Bazley against Temple for masses 3/2, 1 and 200 and charges −1, −1 and 2

In the 3D continuum (ħ = 1), three particles with masses 3/2, 1 and 200 and charges −1, −1 and 2 have
H = p₁²/3 + p₂²/2 + p₃²/400 + 1/r₁₂ − 2/r₁₃ − 2/r₂₃.
E is the bottom of the spectrum at zero total momentum.

Final and intermediate bounds are rounded outwards (lower ones down, upper ones up), with the masses around a fixed centre rounded up. Gaps come from the printed bounds.

1. Bazley's projection. Since p₃² = (p₁ + p₂)² = p₁²/2 − p₂² + 2((1/2)p₁ + p₂)², the kinetic energy is at least that of masses 1.50 and 1.01 around a fixed centre. Without 1/r₁₂ the ground state is exp(−3r₁₃ − 2.02r₂₃), at −3 − 2.02 = −5.02, and the next level is 1.515 higher. That alone gives E ≥ −5.02. The bare ground state has ⟨r₁₂⟩ = 3/6 + 3/4.04 − (3·3² + 7·3·2.02 + 3·2.02²)/(2·5.02³) ≤ 0.9199, so by Cauchy–Schwarz 1/r₁₂ is at least 1/0.9199 times its projector. That lifts this one state and leaves the next level where it is.
E ≥ −5.02 + min(1/0.9199, 1.515) ≥ −3.933. It also shows that H's second level is at least −3.505.

2. Screened exponents. For ψ = exp(−2.8r₁₃ − 1.4r₂₃),
Hψ/ψ = −21707/6000 − 179/(1500r₁₃) − 0.593/r₂₃ + 1/r₁₂ − 0.0196·cos θ, with θ the angle at 3.
1/r₁₃ has mean and standard deviation 2.8, and 1/r₂₃ has 1.4; cos θ has mean 0 and variance 1/3. These are independent. Particle 2's cloud has the potential 1/r − (1.4 + 1/r)e^(−2.8r), and ⟨1/r₁₂²⟩ = ∫k dk/((1 + k²/31.36)(1 + k²/7.84))².
⟨1/r₁₂⟩ = 2.8·1.4·(2.8² + 3·2.8·1.4 + 1.4²)/4.2³ ≈ 1.14074
⟨1/r₁₂²⟩ = 2·3.92²·9.8/5.88² − 8·3.92⁴·ln(2.8/1.4)/5.88³ ≈ 2.27049, so Var(1/r₁₂) ≈ 0.96920
⟨1/(r₁₂r₁₃)⟩ = 2.8²·1.4·5.6/4.2² ≈ 3.48444, so their covariance is about 0.29037
⟨1/(r₁₂r₂₃)⟩ = 1.4²·2.8·7/4.2² ≈ 2.17778, so their covariance is about 0.58074
⟨cos θ/r₁₂⟩ = 3.92²/4.2³ ≈ 0.20741
H's mean is −21707/6000 − (179/1500)·2.8 − 0.593·1.4 + 1.14074, between −3.642 and −3.641, so E ≤ −3.641. Its variance, about ((179/1500)·2.8)² + (0.593·1.4)² + 0.0196²/3 + 0.96920 − (179/750)·0.29037 − 1.186·0.58074 − 0.0392·0.20741, is at most 1.005.
Temple's inequality, mean − variance/(second level − mean), gives E ≥ −3.642 − 1.005/(3.641 − 3.505) ≥ −11.032.

3. Retuned exponents, aimed at Temple's bound. For ψ = exp(−2.9r₁₃ − 1.33r₂₃),
Hψ/ψ = −44558767/12000000 − 313/(6000r₁₃) − 0.66335/r₂₃ + 1/r₁₂ − 0.019285·cos θ.
1/r₁₃ has mean and standard deviation 2.9, and 1/r₂₃ has 1.33.
⟨1/r₁₂⟩ = 2.9·1.33·(2.9² + 3·2.9·1.33 + 1.33²)/4.23³ ≈ 1.108373
⟨1/r₁₂²⟩ = 2·3.857²·10.1789/6.6411² − 8·3.857⁴·ln(2.9/1.33)/6.6411³ ≈ 2.154764, so Var(1/r₁₂) ≈ 0.92627
⟨1/(r₁₂r₁₃)⟩ = 2.9²·1.33·5.56/4.23² ≈ 3.475695, so their covariance is about 0.26141
⟨1/(r₁₂r₂₃)⟩ = 1.33²·2.9·7.13/4.23² ≈ 2.044137, so their covariance is about 0.57000
⟨cos θ/r₁₂⟩ = 3.857²/4.23³ ≈ 0.19655
H's mean is −44558767/12000000 − (313/6000)·2.9 − 0.66335·1.33 + 1.108373, between −3.639 and −3.638, so E ≤ −3.638. Its variance, about ((313/6000)·2.9)² + (0.66335·1.33)² + 0.019285²/3 + 0.92627 − (313/3000)·0.26141 − 1.3267·0.57000 − 0.03857·0.19655, is at most 0.9366.
Temple's inequality gives E ≥ −3.639 − 0.9366/(3.638 − 3.505) ≥ −10.682.

Result: −3.933 ≤ E ≤ −3.641. Relative to the trial state's total binding, 3.641, the gaps are 37.9% (no repulsion), 8.0% (Bazley), 203% (Temple, screened exponents) and 193% (Temple, retuned exponents). A large basis gives −3.691 (uncertified), 0.242 above the lower bound and 0.05 below the upper. By Eckart's inequality, the ground state's weight in exp(−2.8r₁₃ − 1.4r₂₃) is at least (3.641 − 3.505)/(3.933 − 3.505) ≥ 0.31.

Second case. Three particles with masses 3/2, 1 and 200 and charges −1/2, −1 and 2 have
H = p₁²/3 + p₂²/2 + p₃²/400 + 1/(2r₁₂) − 1/r₁₃ − 2/r₂₃.

1. Bazley's projection. Since p₃² = (p₁ + p₂)² = −p₁² + p₂²/2 + (1/2)(2p₁ + p₂)², the kinetic energy is at least that of masses 1.52 and 0.998 around a fixed centre. Without 1/(2r₁₂) the ground state is exp(−1.52r₁₃ − 1.996r₂₃), at −0.76 − 1.996 = −2.756, and the next level is 0.57 higher. That alone gives E ≥ −2.756. The bare ground state has ⟨r₁₂⟩ = 3/3.04 + 3/3.992 − (3·1.52² + 7·1.52·1.996 + 3·1.996²)/(2·3.516³) ≤ 1.277, so by Cauchy–Schwarz 1/(2r₁₂) is at least (1/2)/1.277 times its projector.
E ≥ −2.756 + min((1/2)/1.277, 0.57) ≥ −2.3645. It also shows that H's second level is at least −2.186.

2. Screened exponents. For ψ = exp(−1.1r₁₃ − 1.9r₂₃),
Hψ/ψ = −133223/60000 − 1567/(6000r₁₃) − 0.0905/r₂₃ + 1/(2r₁₂) − 0.01045·cos θ, with θ the angle at 3.
1/r₁₃ has mean and standard deviation 1.1, and 1/r₂₃ has 1.9; cos θ has mean 0 and variance 1/3. These are independent. Particle 2's cloud has the potential 1/r − (1.9 + 1/r)e^(−3.8r), and ⟨1/r₁₂²⟩ = ∫k dk/((1 + k²/4.84)(1 + k²/14.44))².
⟨1/r₁₂⟩ = 1.1·1.9·(1.1² + 3·1.1·1.9 + 1.9²)/3³ ≈ 0.85844815
⟨1/r₁₂²⟩ = 2·2.09²·4.82/2.4² − 8·2.09⁴·ln(1.9/1.1)/2.4³ ≈ 1.2756531, so Var(1/r₁₂) ≈ 0.53872
⟨1/(r₁₂r₁₃)⟩ = 1.1²·1.9·4.9/3² ≈ 1.2516778, so their covariance is about 0.30738
⟨1/(r₁₂r₂₃)⟩ = 1.9²·1.1·4.1/3² ≈ 1.8090111, so their covariance is about 0.17796
⟨cos θ/r₁₂⟩ = 2.09²/3³ ≈ 0.16178
H's mean is −133223/60000 − (1567/6000)·1.1 − 0.0905·1.9 + (1/2)·0.85844815, between −2.2504 and −2.2503, so E ≤ −2.2503. Its variance, about ((1567/6000)·1.1)² + (0.0905·1.9)² + 0.01045²/3 + (1/4)·0.53872 − (1567/6000)·0.30738 − 0.0905·0.17796 − 0.01045·0.16178, is at most 0.1488.
Temple's inequality, mean − variance/(second level − mean), gives E ≥ −2.2504 − 0.1488/(2.2503 − 2.186) ≥ −4.5646.

3. Retuned exponents, aimed at Temple's bound. For ψ = exp(−1.06r₁₃ − 1.96r₂₃),
Hψ/ψ = −6923239/3000000 − 8641/(30000r₁₃) − 0.0302/r₂₃ + 1/(2r₁₂) − 0.010388·cos θ.
1/r₁₃ has mean and standard deviation 1.06, and 1/r₂₃ has 1.96.
⟨1/r₁₂⟩ = 1.06·1.96·(1.06² + 3·1.06·1.96 + 1.96²)/3.02³ ≈ 0.84465931
⟨1/r₁₂²⟩ = 2·2.0776²·4.9652/2.718² − 8·2.0776⁴·ln(1.96/1.06)/2.718³ ≈ 1.2393460, so Var(1/r₁₂) ≈ 0.52590
⟨1/(r₁₂r₁₃)⟩ = 1.06²·1.96·4.98/3.02² ≈ 1.2024949, so their covariance is about 0.30716
⟨1/(r₁₂r₂₃)⟩ = 1.96²·1.06·4.08/3.02² ≈ 1.8216473, so their covariance is about 0.16612
⟨cos θ/r₁₂⟩ = 2.0776²/3.02³ ≈ 0.15671
H's mean is −6923239/3000000 − (8641/30000)·1.06 − 0.0302·1.96 + (1/2)·0.84465931, between −2.2500 and −2.2499, so E ≤ −2.2499. Its variance, about ((8641/30000)·1.06)² + (0.0302·1.96)² + 0.010388²/3 + (1/4)·0.52590 − (8641/30000)·0.30716 − 0.0302·0.16612 − 0.010388·0.15671, is at most 0.1332.
Temple's inequality gives E ≥ −2.2500 − 0.1332/(2.2499 − 2.186) = −1231/284 ≥ −4.3346.

Result: −2.3645 ≤ E ≤ −2.2503. Relative to the trial state's total binding, 2.2503, the gaps are 22.5% (no repulsion), 5.1% (Bazley), 103% (Temple, screened exponents) and 92.6% (Temple, retuned exponents). A large basis gives −2.2645 (uncertified). By Eckart's inequality, the ground state's weight in exp(−1.1r₁₃ − 1.9r₂₃) is at least (2.2503 − 2.186)/(2.3645 − 2.186) ≥ 0.36.